Bounds on the spin states of a linear σ bridge between a t₂g³ ion with an empty e_g orbital and an e_g³ ion

The cluster has seven orbitals and eight electrons, with model parameters in eV:
- ion A: orbitals xz, yz, xy and z² at ε = −11, with z² raised by 2; U = 8, J = 1
- ligand L: orbital z at ε = −4; U = 4
- ion B: orbitals z² and x²−y² at ε = −14, with z² raised by 1; U = 8, J = 1
Each atom has Σ εᵢnᵢ + U Σ nᵢ↑nᵢ↓, plus Kanamori's (U − 5J/2)nᵢnⱼ − 2J Sᵢ·Sⱼ + J(c†ᵢ↑c†ᵢ↓cⱼ↓cⱼ↑ + h.c.) for each pair of its orbitals. The hopping −t Σσ (c†ᵢσ cⱼσ + h.c.) has t = 0.6 for A(z²)–L(z) and B(z²)–L(z).

E(S) is this finite model's lowest energy with total spin S, measured from −44 eV, the rounded minimum without hopping. Which spin is lowest, and how much of the Hilbert space does a proof need?

Bounds are rounded outwards (lower ones down, upper ones up, after a tiny safety margin that can shift even round values). Differences and percentages come from the printed numbers, and those marked ≤ are rounded up.

Write n(s) for an atom with n electrons and spin s. The atomic multiplets used below are
- A: 3(3/2) at −18; 3(1/2) at −15; 4(2) at −12; 4(1) at −8; 5(3/2) at 5; 5(1/2) at 8
- L: 0(0) at 0; 1(1/2) at −4; 2(0) at −4
- B: 2(0) at −20.414 and −17.586; 3(1/2) at −22; 4(0) at −16

Sort the states of spin S into classes by the multiplet on each atom. If a state's parts have lengths xₖ, then ⟨H⟩ ≥ Σ fₖxₖ² − 2Σ τₖₗxₖxₗ, where fₖ is class k's atomic energy and τₖₗ, for l < k, is the norm of the hopping between two classes. So this comparison matrix's lowest eigenvalue bounds E(S) from below. H also conserves the parity of the electron count in each of {A(z²), L(z), B(z²)}, A(xz), A(yz), A(xy) and B(x²−y²), so each parity sector can have its own matrix, and E(S) is at least the least of their bounds. Numerically a lowest state lies in (odd, odd, odd, odd, even) for S = 1 and 2. There the matrix has 18 classes for S = 1 and 11 classes for S = 2, of which the table lists the main ones.

class | A L B | f | τ to earlier rows, S = 1 | τ to earlier rows, S = 2 | x² at the bound, S = 2 | true weight
1 | 3(3/2) 2(0) 3(1/2) | 0 | – | – | 0.976 | 0.976
2 | 3(1/2) 2(0) 3(1/2) | 3 | – | no such state | – | –
3 | 3(3/2) 1(1/2) 4(0) | 6 | 0.600 to 1 | 0.600 to 1 | 0.009 | 0.009
4 | 4(2) 1(1/2) 3(1/2) | 6 | 0.671 to 1 | 0.671 to 1 | 0.012 | 0.012
5 | 4(2) 2(0) 2(0) | 7.586 | no such state | 0.784 to 4 | 0.0001 | 0.00005
6 | 3(1/2) 1(1/2) 4(0) | 9 | 0.600 to 2 | no such state | – | –
7 | 4(1) 1(1/2) 3(1/2) | 10 | 0.520 to 1, 0.735 to 2 | 0.520 to 1 | 0.003 | 0.003
8 | 4(2) 2(0) 2(0) | 10.414 | no such state | 0.325 to 4 | 0.00001 | <10⁻⁵
9 | 4(1) 2(0) 2(0) | 11.586 | 0.784 to 7 | no such state | – | –
10 | 4(1) 2(0) 2(0) | 14.414 | 0.325 to 7 | no such state | – | –
11 | 4(2) 0(0) 4(0) | 16 | no such state | 0.600 to 3, 0.849 to 4 | 0.00009 | 0.00005
12 | 4(1) 0(0) 4(0) | 20 | 0.600 to 3, 0.600 to 6, 0.849 to 7 | no such state | – | –
13 | 5(3/2) 0(0) 3(1/2) | 27 | 0.671 to 4, 0.520 to 7 | 0.671 to 4, 0.520 to 7 | 0.00001 | 0.00001
14 | 5(1/2) 0(0) 3(1/2) | 30 | 0.735 to 7 | no such state | – | –
the rest | … | … | … | … | <0.0001 | <0.0001

With their entries unrounded, the whole matrices' lowest eigenvalues are at least −0.15967 and −0.16096. Next, keep all states below a cut in f. Alone they give an upper bound. Keeping their coupling to the rest, whose own block is replaced by floors from its comparison matrix, gives a lower bound. For S = 2 the cuts keep 1, 5, 8, 28 and 65 of 140 states. The last row is a verified diagonalization, and the others took 1.9 s in all.

method | E(1) | E(2)
classes by charge alone | ≥ −0.18073 | ≥ −0.17957
classes by multiplet | ≥ −0.15967 | ≥ −0.16096
classes by multiplet and parity | ≥ −0.15967 | ≥ −0.16096
cut at 1 eV | [−0.160, 0.001] | [−0.161, 0.001]
cut at 3 eV | [−0.160, 0.001] | [−0.161, 0.001]
cut at 6 eV | [−0.160, 0.001] | [−0.161, 0.001]
cut at 10 eV | [−0.15944, −0.13209] | [−0.15975, −0.13246]
cut at 16 eV | [−0.15901, −0.15821] | [−0.15975, −0.15853]
all states | [−0.159009, −0.159008] | [−0.159747, −0.159746]

For S = 2 the multiplet bound in the sector shown misses the last row's upper end by 0.001214 eV, or 0.76% of |E(2)|, which measures the gain from hopping. Making the true state's couplings between classes all negative changes nothing, so the slack comes from its parts not attaining the norms and floors. The ground state is a quintet, as the same diagonalization puts the spins not shown at or above 2.845 eV, and the triplet is 0.737 to 0.739 meV higher. Given its upper bound, the rows down to classes by multiplet already exclude the other spin shown.

With every hopping scaled, the bound by multiplet and parity and a numerical eigenvector give these brackets.

factor | E(1) | E(2) | width/|E(2)|
0.25 | [−0.01012, −0.01011] | [−0.01013, −0.01011] | ≤0.20%
0.5 | [−0.04035, −0.04030] | [−0.04044, −0.04035] | 0.22%
1.5 | [−0.3534, −0.3501] | [−0.3593, −0.3535] | 1.6%
2 | [−0.6153, −0.6054] | [−0.632, −0.615] | 2.8%